Zero-point energy of BrSO with the exact kinetic energy

In BrSO, let ρ₁ and ρ₂ be the vectors from the central S to Br and O, in units of 2.262 and 1.47 Å, and θ the angle between them. Put uᵢ = 1/|ρᵢ|, zᵢ = 1 − uᵢ and d = cos θ + 0.354. With the commonest isotopes and the centre of mass removed, in cm⁻¹,

H = −0.04175∇₁² − 0.4877∇₂² − (0.321∇₁ + 0.494∇₂)² + V₁ + V₂ + (0.04175u₁² + 0.4877u₂²)(53600d² − 5300d³) + W,
V₁ = 215000z₁² − 344000z₁³ + 30000000z₁⁶,
V₂ = 471000z₂² − 567000z₂³ + 20000000z₂⁶,
W = 57000z₁z₂ + 1100z₁u₂d − 12000z₂u₂d.

The potential was fitted to B3LYP/def2-TZVPP gradients near equilibrium, except for the sixth powers, which were added to keep each Vᵢ above most of its quadratic term. The rounded numbers define H. Bound the lowest of its levels E₀ ≤ E₁ ≤ … with zero angular momentum. All claims are about this model, not about experiment.

Bounds, including any figure marked "at least", are rounded outwards (lower ones down, upper ones up), and the coefficients of inequalities in the safe direction. Gaps and percentages come from the printed bounds.

Three steps lead to a solvable operator below H. The term with the sum of gradients is the central S atom's kinetic energy, which is nonnegative and is dropped. By Sturm's theorem V₁ ≥ 178000z₁² and V₂ ≥ 389000z₂². And completing squares, 57000z₁z₂ ≥ −43300z₁² − 18800z₂², 1100z₁u₂d ≥ −141z₁² − 4400·0.4877u₂²d² and −12000z₂u₂d ≥ −16800z₂² − 4400·0.4877u₂²d²; the bend on the other bond is lowered by the same 8800d², to match.

At zero angular momentum ψ depends only on the lengths ρᵢ and on c = cos θ, and on ρ₁ρ₂ψ each −∇ᵢ² acts as −∂²/∂ρᵢ² + uᵢ²L², with L² = −∂_c(1 − c²)∂_c. What is left therefore separates, since both bonds see the same angular operator L² + 44800d² − 5300d³. Its lowest levels λ are at least 197.09 and 591.64, as found in Legendre polynomials with the potential among high degrees replaced by its minimum.

Each bond is then a Kratzer problem k(−∂²/∂ρ² + λu²) + Dz², with levels D(1 − g/n²) for g = D/k and n = v + ½ + √(g + λ + ¼), v = 0, 1, …. For S–Br, k = 0.04175 and D = 178000 − 43300 − 141 = 134559, so g ≈ 3222970 and the lowest has n − √g ≈ 0.554960 and an energy of at least 83.15. For S–O, k = 0.4877 and D = 389000 − 18800 − 16800 = 353400, so g ≈ 724626 and the lowest has n − √g ≈ 0.615904 and an energy of at least 510.83. Adding the two bonds' energies at the same λ, for quanta (v₁, v₂, angular), gives E₀ ≥ 593.98 from (0, 0, 0), E₁ ≥ 743.62 from (1, 0, 0), E₂ ≥ 802.31 from (0, 0, 1) and E₃ ≥ 893.01 from (2, 0, 0) (200 ms).

That bound on E₀ is 307 under the best upper bound below, or 34% of E₀. In the best trial state below (uncertified), the central atom's kinetic energy accounts for 177 of it, the lowered stretching curves for 64 and the cross terms for 48; the other 18 is gained by relaxing the state.

Temple's inequality needs a bound on E₁ above E₀ ≈ 901.3, and 743.62 is below it. Call the separable operator H₀. The levels of H₀ + t(H − H₀) rise with t, so a lower bound at one t holds at all larger t, and for H. If at some t a level's Ritz value is under the known bound on the next, Lehmann's method bounds that level and all lower ones from below. Starting from the separable state (3, 0, 0), with 520 functions (28 s):

t | known | Ritz value of the level beneath, at this t | new bounds
0.04 | E₆ ≥ 1042.15 | 1032.4 | E₅ ≥ 1032.3
0.1 | E₅ ≥ 1032.3 | 1018.0 | E₄ ≥ 1018
0.16 | E₄ ≥ 1018 | 1007.2 | E₃ ≥ 1007.1
0.4 | E₃ ≥ 1007.1 | 994.7 | E₂ ≥ 994.7
0.54 | E₂ ≥ 994.7 | 982.5 | E₁ ≥ 982.4

Now take ρ₁^1220.3 exp(−1219ρ₁) ρ₂^803.1 exp(−802ρ₂) (1 − cos θ)^107(1 + cos θ)^51 times a polynomial in ρ₁, ρ₂ and cos θ. All integrals are rational multiples of its norm (4.3 s). The Ritz energy ε is an upper bound, and with E₁ ≥ 982.4 and the variance σ², Temple's lower bound is ε − σ²/(982.4 − ε), provided that the denominator is positive.

degree | functions | ε | σ² | Temple's bound | gap/E₀
0 | 1 | 917.5 | 16500 | 663.2 | 28%
2 | 10 | 902.3 | 1796 | 879.8 | 2.5%
4 | 35 | 901.4 | 128.4 | 899.7 | 0.19%
6 | 84 | 901.281 | 7.232 | 901.191 | 0.010%
8 | 165 | 901.2789 | 0.3594 | 901.2743 | 0.00051%
10 | 286 | 901.27872 | 0.01736 | 901.27850 | 2.4×10⁻⁵%

So 901.27850 ≤ E₀ ≤ 901.27872 for BrSO. The harmonic frequencies of this H are 1168.74, 396.65 and 243.23, and half their sum, 904.31, is too high by at least 3.0. The best state has ⟨z₁⟩ = 0.00150, ⟨z₂⟩ = 0.00256 and ⟨d⟩ = 0.00020, uncertified.

Gaps and ratios use the printed bounds unless stated. Intermediate decimals and uncertified values are each rounded from full precision. The final lower bound is the row of degree 10.